N-representability conditions along a potential curve: starting from one C–C σ and one π bond and one Si–C σ bond of silylacetylene with its C2–Si bond stretched to 2.10 Å

We compare three geometries.
A. Silylacetylene (C₂H₄Si, SMILES C#C[SiH3], with its heavy atoms numbered from the left), with its C2–Si bond stretched from 1.85 to 2.10 Å. Bond lengths in Å: C1–C2 1.20.
B. Silylacetylene, with its C2–Si bond stretched from 1.85 to 2.80 Å. Bond lengths in Å: C1–C2 1.20.
C. Silylacetylene, with its C2–Si bond stretched from 1.85 to 3.90 Å. Bond lengths in Å: C1–C2 1.20.

We keep 6 electrons in 6 atom-centred combinations of RHF/def2-SVP orbitals, and freeze the other 24. They are 1 = sp(C1→C2), 2 = sp(C2→C1), 3 = sp(C2→Si), 4 = sp(Si→C2), 5 = p(C1), 6 = p(C2). At B, 4 = p(Si→C2), 5 = pz(C1) and 6 = pz(C2). At C, 4 = p(Si→C2), 5 = pz(C1) and 6 = pz(C2).

H = Σ h_pq E_pq + ½ Σ (pq|rs)(E_pq E_rs − δ_qr E_ps), where E_pq = a_p†a_q + b_p†b_q, and a and b annihilate up and down electrons. Our bounds are for this finite model, defined by these rounded integrals, with h_pq = h_qp, (pq|rs) = (qp|rs) = (rs|pq) and all others zero. Repulsion integrals under 8 were replaced by their mean field. All energies are in millihartree. H leaves out the nuclear repulsion and the frozen electrons' energy, which change with the geometry, so only the gaps can be compared between geometries. Each integral is given at A/B/C.
h11 = −2568/−2515/−2477, h22 = −2833/−2738/−2668, h33 = −2729/−2518/−2380, h44 = −1562/−1286/−998, h55 = −2244/−2184/−2139, h66 = −2659/−2535/−2473, h12 = −795/−799/−798, h13 = 54/42/41, h14 = −120/−58/−17, h23 = −8/−36/−65, h24 = −76/−5/27, h34 = −295/−139/−48, h56 = −126/−126/−126
(11|11) = 864/857/852, (11|22) = 599/597/593, (11|33) = 386/366/357, (11|44) = 205/167/125, (11|55) = 640/636/632, (11|66) = 445/443/442, (22|22) = 861/862/856, (22|33) = 565/527/506, (22|44) = 260/203/146, (22|55) = 439/438/435, (22|66) = 646/644/642, (33|33) = 731/642/592, (33|44) = 358/273/186, (33|55) = 297/287/282, (33|66) = 580/545/525, (44|44) = 430/398/375, (44|55) = 177/147/113, (44|66) = 285/220/155, (55|55) = 619/618/614, (55|66) = 355/355/355, (66|66) = 626/624/624
(12|12) = 14/15/15, (13|13) = 31/30/30, (15|15) = 92/92/91, (23|23) = 19/16/16, (26|26) = 95/92/90, (34|34) = 16/10/0, (36|36) = 70/70/71
(11|12) = 0/9/14, (11|13) = −85/−92/−97, (11|14) = 0/0/−8, (11|23) = −26/−10/0, (11|24) = 31/15/0, (22|12) = 0/10/14, (22|13) = −12/−21/−26, (22|23) = −37/−15/0, (22|24) = 46/24/8, (33|12) = −21/−18/−17, (33|13) = 70/55/47, (33|23) = −28/−21/−16, (33|24) = 10/0/0, (33|34) = 19/8/0, (33|56) = −23/−20/−19, (44|13) = 30/22/12, (44|23) = −10/−10/−8, (44|24) = −18/−8/0, (44|34) = 21/0/0, (55|13) = −58/−63/−67, (55|23) = −9/0/9, (55|24) = 20/9/0, (55|56) = −12/−11/−11, (66|13) = 21/13/9, (66|23) = 0/0/15, (66|24) = 24/12/0, (66|34) = 9/0/0, (66|56) = −13/−11/−11
(12|13) = 0/0/−8, (15|16) = 9/9/9, (15|25) = 0/8/8, (15|26) = 31/31/31, (15|35) = −15/−16/−16, (15|36) = 8/10/11, (16|26) = 8/8/0, (16|36) = 8/8/8, (25|26) = 8/10/10, (26|35) = −11/−10/−9, (26|36) = 46/47/48, (35|36) = −11/−11/−10

We want one set of conditions that bounds the energy E of the lowest singlet well at all three geometries. Which are needed where? The variational 2-RDM (two-electron reduced density matrix) lower bound, or bootstrap, is a semidefinite program. Its unknowns are the one- and two-body moments (expectation values), and it minimizes ⟨H⟩ under conditions that the true state meets. The moments that it finds, the minimizer, need not be those of any state. They can be taken real, and averaged over spin rotations and the changes of orbitals' signs that leave H unchanged. We start with the sum rules ⟨N⟩ = 6, ⟨E_pq N⟩ = 6⟨E_pq⟩ and ⟨S²⟩ = 0, and with ⟨O†O⟩ ≥ 0 for every O that removes two electrons (the P condition), adds two (Q) or moves one (G). At each step we try further conditions, going on to larger ones, up to a limit, if none gains much. We shortlist them by their results, and from that list keep the cheapest that lowers the largest gap at least half as much as the best.

For orbital 1, say, α1 = a1†a1, β1 = b1†b1, α1′ = 1 − α1, n1 = E11, q1 = n1 − 1, S1 is its spin, and s1 projects on single occupation. Numbers are computed in floating point unless they are called proved. Proved bounds are rounded outwards. Unproved energies and gains can be off by 1 in their last digit, as we round them so that they add up. Working uses the printed numbers, an expectation value given without working uses the unrounded moments, and a 0 may be a small number rounded.

The upper bounds come from trial states. Their main configurations are given as the number of electrons in each orbital, with their weights rounded down.
At A, the lowest singlet eigenvector is at −10740.860, with 111111 18.6%, 112011 13.9%, 021111 7.8%, 201111 7.8%, 202011 6.5%, 022011 5.3%.
At B, the lowest singlet eigenvector is at −10039.110, with 111111 19.7%, 112011 14.2%, 021111 8.4%, 201111 8.2%, 202011 6.6%, 022011 5.4%.
At C, the lowest singlet eigenvector is at −9590.951, with 111111 23.9%, 112011 10.8%, 021111 10.2%, 201111 10.0%, 111102 6.6%, 202011 5.1%.

Step 1. P, Q and G leave gaps of 5.619, 7.181 and 9.540.

We look at A. We show a few of the moments, rounded, in units of 10⁻⁴. We mostly pick ones that differ a lot from the trial state's, or that a test below depends on.
moment | meaning | trial state | minimizer
S1·S3 | spin correlation of sp(C1→C2) and sp(C2→Si) | −16 | 53
S2·S3 | spin correlation of sp(C2→C1) and sp(C2→Si) | 1 | −59
S2·S4 | spin correlation of sp(C2→C1) and sp(Si→C2) | −20 | 59
S3·S4 | spin correlation of sp(C2→Si) and sp(Si→C2) | −3880 | −3958
S4·S6 | spin correlation of sp(Si→C2) and p(C2) | −260 | −352
E32 | an electron from sp(C2→C1) to sp(C2→Si) | −302 | −284
E62E63 | electrons from sp(C2→C1) to p(C2) and from sp(C2→Si) to p(C2) | −48 | −101
Against the trial state, the minimizer changes the terms of H that move no electrons by −9.00. Among the others, it saves most on moving an electron from sp(C2→C1) to sp(C2→Si) (−1.49), then two electrons from sp(C2→C1) and sp(C2→Si) to p(C2) (−0.49), then two electrons from sp(C2→Si) to p(C1) and p(C2) (−0.45).

To find the numbered tests, we scan thousands of simple inequalities at the minimizer, and pick a few that it breaks, favouring short ones with a large estimated gain. For contrast, we sometimes add one that it meets.

Erdahl's T1 condition is ⟨O†O + OO†⟩ ≥ 0 for any sum O of products of three annihilators. The three-body terms cancel.
(1) This tests the amplitude for moving an electron from sp(C1→C2) to sp(C2→Si) with the T1 operators u = a3a4a6, v = a1a2a6 and w = a1a4a6, writing (u,v) for ⟨u†v + vu†⟩.
(u,u) = ⟨α3α4α6 + α3′α4′α6′⟩ = ⟨1 − α3 − α4 − α6 + α3α4 + α3α6 + α4α6⟩ = 5
(v,v) = ⟨α1α2α6 + α1′α2′α6′⟩ = ⟨1 − α1 − α2 − α6 + α1α2 + α1α6 + α2α6⟩ = 8
(w,w) = ⟨α1α4α6 + α1′α4′α6′⟩ = ⟨1 − α1 − α4 − α6 + α1α4 + α1α6 + α4α6⟩ = 2417
(u,v) = ⟨a3†a4†a2a1⟩ = −8
(u,w) = ⟨−a3†a1 + a3†a1α4 + a3†a1α6⟩ = −116
(v,w) = ⟨−a4†a2 + a4†a2α1 + a4†a2α6⟩ = −83
For O = 14u + 11v + w, (O,O) = 196(5) + 121(8) + 2417 + 308(−8) + 28(−116) + 22(−83) = −3173, which is impossible. The trial state gives 145.

We look at B. The unit is now 10⁻⁵.
moment | meaning | trial state | minimizer
s4 | p(Si→C2) singly occupied | 54896 | 55951
q3q4 | excess electrons in sp(C2→Si) times excess electrons in p(Si→C2) | −44937 | −44169
S1·S3 | spin correlation of sp(C1→C2) and sp(C2→Si) | 42 | 953
S2·S4 | spin correlation of sp(C2→C1) and p(Si→C2) | 10 | 944
E32 | an electron from sp(C2→C1) to sp(C2→Si) | 959 | 1271
Against the trial state, the minimizer changes the terms of H that move no electrons by −11.11. Among the others, it saves most on moving an electron from sp(C2→C1) to sp(C2→Si) (−1.46), then a pair from sp(C2→Si) to pz(C2) (−0.96), then two electrons from sp(C2→Si) to pz(C1) and pz(C2) (−0.67).

(2) W = 8 S3·S4 + 3 S3·S5 vanishes unless sp(C2→Si) has an unpaired electron. If only orbital 4 has one too, W ≥ −6, and if only 5 has, W ≥ −9/4. If both have, W is 11/4 in the quartet and −25/4 or ¾ in the doublets. So W ≥ −(25/4) s3.
⟨(25/4) s3 + 8 S3·S4 + 3 S3·S5⟩ = (25/4)(55326) + 8(−41400) + 3(−4358) = 1513.5, so it holds. The trial state gives 6727.

(3) X = β3 + α4 + β4 − 1 takes integer values, so X(X − 1) ≥ 0.
⟨½X(X − 1)⟩ = ⟨1 − β3 − α4 − β4 + β3α4 + β3β4 + α4β4⟩ = 100000 − 68305 − 31815 − 31815 + 27818 + 218 + 3839 = −60, which is impossible. The trial state gives 83.

We look at C. The unit is now 10⁻⁴.
moment | meaning | trial state | minimizer
s4 | p(Si→C2) singly occupied | 6750 | 6820
S1·S3 | spin correlation of sp(C1→C2) and sp(C2→Si) | 0 | 104
S2·S4 | spin correlation of sp(C2→C1) and p(Si→C2) | −32 | 81
S4·S6 | spin correlation of p(Si→C2) and pz(C2) | −529 | −711
E63² | a pair from sp(C2→Si) to pz(C2) | −126 | −403
Against the trial state, the minimizer changes the terms of H that move no electrons by −16.53. Among the others, it saves most on moving a pair from sp(C2→Si) to pz(C2) (−1.97), then two electrons from sp(C2→C1) and sp(C2→Si) to pz(C2) (−1.02), then two electrons from sp(C2→Si) to pz(C1) and pz(C2) (−0.69).

(4) This tests the amplitude for moving two electrons from sp(C2→Si) and p(Si→C2) to pz(C1) with the T1 operators u = a3a4b4 and v = a4a5b5.
(u,u) = ⟨α3α4β4 + α3′α4′β4′⟩ = ⟨1 − α3 − α4 − β4 + α3α4 + α3β4 + α4β4⟩ = 10000 − 6625 − 3498 − 3498 + 131 + 3375 + 88 = −27, which is already impossible
(v,v) = ⟨α4α5β5 + α4′α5′β5′⟩ = ⟨1 − α4 − α5 − β5 + α4α5 + α4β5 + α5β5⟩ = 10000 − 3498 − 5013 − 5013 + 1817 + 1477 + 1657 = 1427
(u,v) = ⟨−a5†b5†b4a3⟩ = 215
For O = 10u − v, (O,O) = 100(−27) + 1427 − 20(215) = −5573, which is impossible. The trial state gives 1793.

(5) X = β5 + β6 − α4 takes integer values, so X(X − 1) ≥ 0.
⟨½X(X − 1)⟩ = ⟨α4 − α4β5 − α4β6 + β5β6⟩ = 3498 − 1477 − 2058 + 15 = −22, which is impossible. The trial state gives 11.6. Mixing in 22/33.6 ≈ 65% of the trial state would repair it, so alone it can close at most that much of the gap.

T2 is like T1, but for products of a creator followed by two annihilators. T2′ extends T2 by letting each of its two squares add its own single annihilators, on any of the same orbitals, to O. Braces limit O to some orbitals. Three sets in braces give the orbitals for each of O's three factors. We can ask that a few orbitals have a positive reduced density matrix, with only the electron numbers and spins that the other orbitals can complete. Its higher moments are new unknowns, shared with any other condition on those orbitals.
A condition's cost is its number of Lagrange multipliers: one for an equation or inequality, and r(r + 1)/2 for each spin block with r rows, which makes 2034 for P, Q and G. Its gain is the rise in the bound when we add it and solve again.
To search for good orbitals for a type of condition, we estimate the gains of many choices at one geometry, solve with up to three of the most promising, and list the best at that geometry. Other candidates may just take the orbitals of a numbered test. In all we solve with 22 conditions, and list 12.
condition | cost | gain at A | gain at B | gain at C | largest gap
(5) alone | 1 | 0.000 | 0.000 | 0.140 | 9.400
(4) with any coefficients | 3 | 0.000 | 0.567 | 0.875 | 8.665
(1) with any coefficients | 6 | 0.659 | 0.307 | 0.011 | 9.529
(3) for every choice of orbitals | 30 | 0.000 | 0.073 | 0.363 | 9.177
T1 on {6}{1,3}{2,4} | 46 | 0.740 | 0.537 | 0.083 | 9.457
T2 on {1,2,3,4}†{5}{5,6} | 88 | 0.273 | 0.480 | 0.396 | 9.144
density matrix of {3,4,5} | 105 | 0.901 | 1.721 | 2.729 | 6.811
density matrix of {4,5,6} | 105 | 0.264 | 0.494 | 1.207 | 8.333
(4) for every choice of orbitals | 120 | 0.000 | 0.483 | 0.737 | 8.803
T1 on {3,4,5,6} | 220 | 0.662 | 1.811 | 2.807 | 6.733
T2′ on {5,6}†{2,4}{3,4} | 321 | 0.507 | 0.765 | 1.431 | 8.109
T2 on {3,5,6}†{3,4}{3,4,6} | 345 | 0.290 | 1.484 | 2.191 | 7.349
We keep the density matrix of {3,4,5}, and the gaps become 4.718, 5.460 and 6.811.

Step 2. The largest gap is at C.
moment | meaning | trial state | minimizer
S1·S2 | spin correlation of sp(C1→C2) and sp(C2→C1) | −3960 | −4092
S1·S3 | spin correlation of sp(C1→C2) and sp(C2→Si) | 0 | 120
S1·S4 | spin correlation of sp(C1→C2) and p(Si→C2) | −49 | −155
S2·S3 | spin correlation of sp(C2→C1) and sp(C2→Si) | −8 | −139
E62E63 | electrons from sp(C2→C1) to pz(C2) and from sp(C2→Si) to pz(C2) | −64 | −176

(6) This tests the amplitude for moving two electrons from sp(C1→C2) and sp(C2→C1) to pz(C1) and pz(C2) with the T1 operators u = a1a2a4 and v = a4a5a6.
(u,u) = ⟨α1α2α4 + α1′α2′α4′⟩ = ⟨1 − α1 − α2 − α4 + α1α2 + α1α4 + α2α4⟩ = 10000 − 5039 − 4915 − 3479 + 10 + 1680 + 1755 = 12
(v,v) = ⟨α4α5α6 + α4′α5′α6′⟩ = ⟨1 − α4 − α5 − α6 + α4α5 + α4α6 + α5α6⟩ = 10000 − 3479 − 5044 − 4945 + 1821 + 1605 + 41 = −1, which is already impossible
(u,v) = ⟨a5†a6†a2a1⟩ = −10
For O = u + v, (O,O) = 12 + (−1) + 2(−10) = −9, which is impossible. The trial state gives 2.3. So alone it can close at most 9/11.3 ≈ 80% of the gap.

Doublet or quartet limits O to that spin.
We solve with 23 conditions, and list 12.
condition | cost | gain at A | gain at B | gain at C | largest gap
(6) alone | 1 | 0.025 | 0.134 | 0.085 | 6.726
(6) with any coefficients | 3 | 0.040 | 0.163 | 0.118 | 6.693
T1 on {3,4}{3,4}{5,6} | 39 | 0.021 | 0.290 | 0.404 | 6.407
density matrix of {1,3,4} | 105 | 0.416 | 0.239 | 0.365 | 6.446
density matrix of {1,2,4} | 105 | 0.223 | 0.369 | 0.360 | 6.451
T2′ on {5,6}†{3,4}{3,4} | 139 | 0.000 | 0.123 | 0.315 | 6.496
doublet T2 on {5,6}†{3,4}{1,2,3,4} | 300 | 0.381 | 0.443 | 0.516 | 6.295
T1 on {1,4}{5,6}{1,2,3,4} | 355 | 1.172 | 1.004 | 1.072 | 5.739
T1 on {3,4,5}{3,4,5}{1,2,3,4,6} | 685 | 1.344 | 1.219 | 1.352 | 5.459
T2′ on {5,6}†{3,4}{1,2,3,4} | 721 | 0.395 | 0.453 | 0.540 | 6.271
quartet T2 on {2,3,4,6}†{2,4,5,6}{3,4,5,6} | 820 | 1.176 | 0.993 | 1.074 | 5.737
T1 on {1,2,3,5,6} | 875 | 1.706 | 1.858 | 2.357 | 4.454
We keep T1 on {3,4,5}{3,4,5}{1,2,3,4,6}, and the gaps become 3.374, 4.241 and 5.459.

Step 3. The largest gap is at C.
moment | meaning | trial state | minimizer
S1·S3 | spin correlation of sp(C1→C2) and sp(C2→Si) | 0 | 130
S2·S3 | spin correlation of sp(C2→C1) and sp(C2→Si) | −8 | −137
S4·S6 | spin correlation of p(Si→C2) and pz(C2) | −529 | −644
E32 | an electron from sp(C2→C1) to sp(C2→Si) | 342 | 373
E61E52 | electrons from sp(C1→C2) to pz(C2) and from sp(C2→C1) to pz(C1) | 158 | 257

(7) This tests the amplitude for moving two electrons from sp(C1→C2) and sp(C2→C1) to pz(C1) and pz(C2) with the T1 operators u = a4a5a6, v = a1a2a4 and w = a2a5a6.
(u,u) = ⟨α4α5α6 + α4′α5′α6′⟩ = ⟨1 − α4 − α5 − α6 + α4α5 + α4α6 + α5α6⟩ = 2
(v,v) = ⟨α1α2α4 + α1′α2′α4′⟩ = ⟨1 − α1 − α2 − α4 + α1α2 + α1α4 + α2α4⟩ = 7
(w,w) = ⟨α2α5α6 + α2′α5′α6′⟩ = ⟨1 − α2 − α5 − α6 + α2α5 + α2α6 + α5α6⟩ = 46
(u,v) = ⟨a5†a6†a2a1⟩ = −10
(u,w) = ⟨−a4†a2 + a4†a2α5 + a4†a2α6⟩ = −5
(v,w) = ⟨−a5†a6†a4a1⟩ = 2
For O = 19u + 14v + w, (O,O) = 361(2) + 196(7) + 46 + 532(−10) + 38(−5) + 28(2) = −3314, which is impossible. The trial state gives 838.

We solve with 18 conditions, and list 8.
condition | cost | gain at A | gain at B | gain at C | largest gap
(7) with any coefficients | 6 | 0.193 | 0.270 | 0.237 | 5.222
T1 on {1,5}{2,4}{2,6} | 126 | 0.216 | 0.278 | 0.237 | 5.222
T1 on {1,2,3,4} | 220 | 0.329 | 0.373 | 0.644 | 4.815
T2 on {1,2,3,4}†{2}{1,2,4} | 246 | 0.000 | 0.056 | 0.106 | 5.353
T2′ on {5,6}†{1,2}{1,2,3,4} | 721 | 0.225 | 0.241 | 0.357 | 5.102
T2′ on {1,3,5,6}†{1}{1,2,3,6} | 819 | 0.095 | 0.337 | 0.306 | 5.153
density matrix of {1,2,4,5} | 860 | 1.353 | 1.805 | 1.878 | 3.581
T1 on {1,2,3,5,6} | 875 | 0.989 | 1.338 | 2.040 | 3.419
We keep the density matrix of {1,2,4,5}, and the gaps become 2.021, 2.436 and 3.581.

Step 4. The largest gap is at C. The unit is now 10⁻⁵.
moment | meaning | trial state | minimizer
S1·S3 | spin correlation of sp(C1→C2) and sp(C2→Si) | −4 | 278
S2·S3 | spin correlation of sp(C2→C1) and sp(C2→Si) | −83 | −422
S4·S6 | spin correlation of p(Si→C2) and pz(C2) | −5289 | −6001
E31 | an electron from sp(C1→C2) to sp(C2→Si) | 7890 | 8167
E61E52 | electrons from sp(C1→C2) to pz(C2) and from sp(C2→C1) to pz(C1) | 1575 | 1938

(8) This tests the amplitude for moving two electrons from sp(C1→C2) and sp(C2→C1) to pz(C1) and pz(C2) with the T1 operators u = a4a5a6, v = a1a2a4 and w = a1a3a4.
(u,u) = ⟨α4α5α6 + α4′α5′α6′⟩ = ⟨1 − α4 − α5 − α6 + α4α5 + α4α6 + α5α6⟩ = 40
(v,v) = ⟨α1α2α4 + α1′α2′α4′⟩ = ⟨1 − α1 − α2 − α4 + α1α2 + α1α4 + α2α4⟩ = 87
(w,w) = ⟨α1α3α4 + α1′α3′α4′⟩ = ⟨1 − α1 − α3 − α4 + α1α3 + α1α4 + α3α4⟩ = 437
(u,v) = ⟨a5†a6†a2a1⟩ = −74
(u,w) = ⟨a5†a6†a3a1⟩ = −108
(v,w) = ⟨−a3†a2 + a3†a2α1 + a3†a2α4⟩ = 56
For O = 6u + 4v + w, (O,O) = 36(40) + 16(87) + 437 + 48(−74) + 12(−108) + 8(56) = −1131, which is impossible. The trial state gives 741.

We solve with 14 conditions, and list 7.
condition | cost | gain at A | gain at B | gain at C | largest gap
(8) with any coefficients | 6 | 0.010 | 0.044 | 0.030 | 3.551
density matrix of {1,2,3} | 105 | 0.017 | 0.030 | 0.180 | 3.401
density matrix of {2,3,5,6} | 860 | 0.579 | 0.709 | 1.132 | 2.449
density matrix of {1,2,3,6} | 860 | 0.329 | 0.644 | 1.508 | 2.073
T1 on {2,3,4,5,6} | 875 | 0.377 | 0.318 | 0.378 | 3.203
T1 on {1,2,3,5,6} | 875 | 0.217 | 0.351 | 0.897 | 2.684
T2 on {1,2,3,5,6}†{1,2}{1,2,3,6} | 2155 | 0.068 | 0.127 | 0.340 | 3.241
We keep the density matrix of {1,2,3,6}, and the gaps become 1.692, 1.792 and 2.073.

Step 5. The largest gap is at C. The unit is now 10⁻⁴.
moment | meaning | trial state | minimizer
S3·S5 | spin correlation of sp(C2→Si) and pz(C1) | −540 | −580
S3·S6 | spin correlation of sp(C2→Si) and pz(C2) | 463 | 501
S4·S6 | spin correlation of p(Si→C2) and pz(C2) | −529 | −573
E32 | an electron from sp(C2→C1) to sp(C2→Si) | 342 | 349
E42 | an electron from sp(C2→C1) to p(Si→C2) | −817 | −870

We solve with 22 conditions, and list 9.
condition | cost | gain at A | gain at B | gain at C | largest gap
T1 on {3,4,5,6} | 220 | 0.001 | 0.040 | 0.062 | 2.011
density matrix of {1,3,5,6} | 860 | 0.735 | 0.852 | 1.123 | 0.957
T1 on {2,3,4,5,6} | 875 | 0.312 | 0.198 | 0.188 | 1.885
T2 on {1,2,3,5,6}†{5,6}{3,4,6} | 1865 | 0.000 | 0.023 | 0.104 | 1.969
T2′ on {1,3,5,6}†{3,5}{2,3,5,6} | 1921 | 0.092 | 0.131 | 0.299 | 1.774
T2 on {1,2,3,4}†{3,4,6}{3,4,5,6} | 2130 | 0.151 | 0.135 | 0.049 | 2.024
all of T1 | 2695 | 1.003 | 0.790 | 0.772 | 1.301
T2 on {3,4,5,6}†{2,3,6}{1,4,5,6} | 5268 | 0.400 | 0.381 | 0.340 | 1.733
T2′ on {1,2,3,4,5,6}†{3,5,6}{4,5,6} | 5322 | 0.484 | 0.479 | 0.367 | 1.706
We keep the density matrix of {1,3,5,6}, and the gaps become 0.957, 0.940 and 0.950.

The non-parallelity error, the largest gap less the smallest, has gone from 3.921 to 0.017. For comparison, P, Q and G would leave 0.951, 1.464 and 2.031 with all of T1 at a cost of 2695, or 0.079, 0.155 and 0.277 with all of T2′ at a cost of 30201.

For the conditions that we kept, the Lagrange multipliers write H as a constant plus terms with nonnegative expectation values (a sum-of-squares certificate, too long to print). Rounding them and the trial states, checking in exact arithmetic and rounding the result outwards proves −10741.817 ≤ E(A) ≤ −10740.859, −10040.051 ≤ E(B) ≤ −10039.109 and −9591.901 ≤ E(C) ≤ −9590.950.
Evaluating the certificate in the trial state shows where the remaining gap at A is, rounded so as to add up: 0.097 in P, 0.085 in Q, 0.391 in G, 0.057 in the density matrix of {3,4,5}, 0.178 in T1 on {3,4,5}{3,4,5}{1,2,3,4,6}, 0.031 in the density matrix of {1,2,4,5}, 0.061 in the density matrix of {1,2,3,6} and 0.057 in the density matrix of {1,3,5,6}.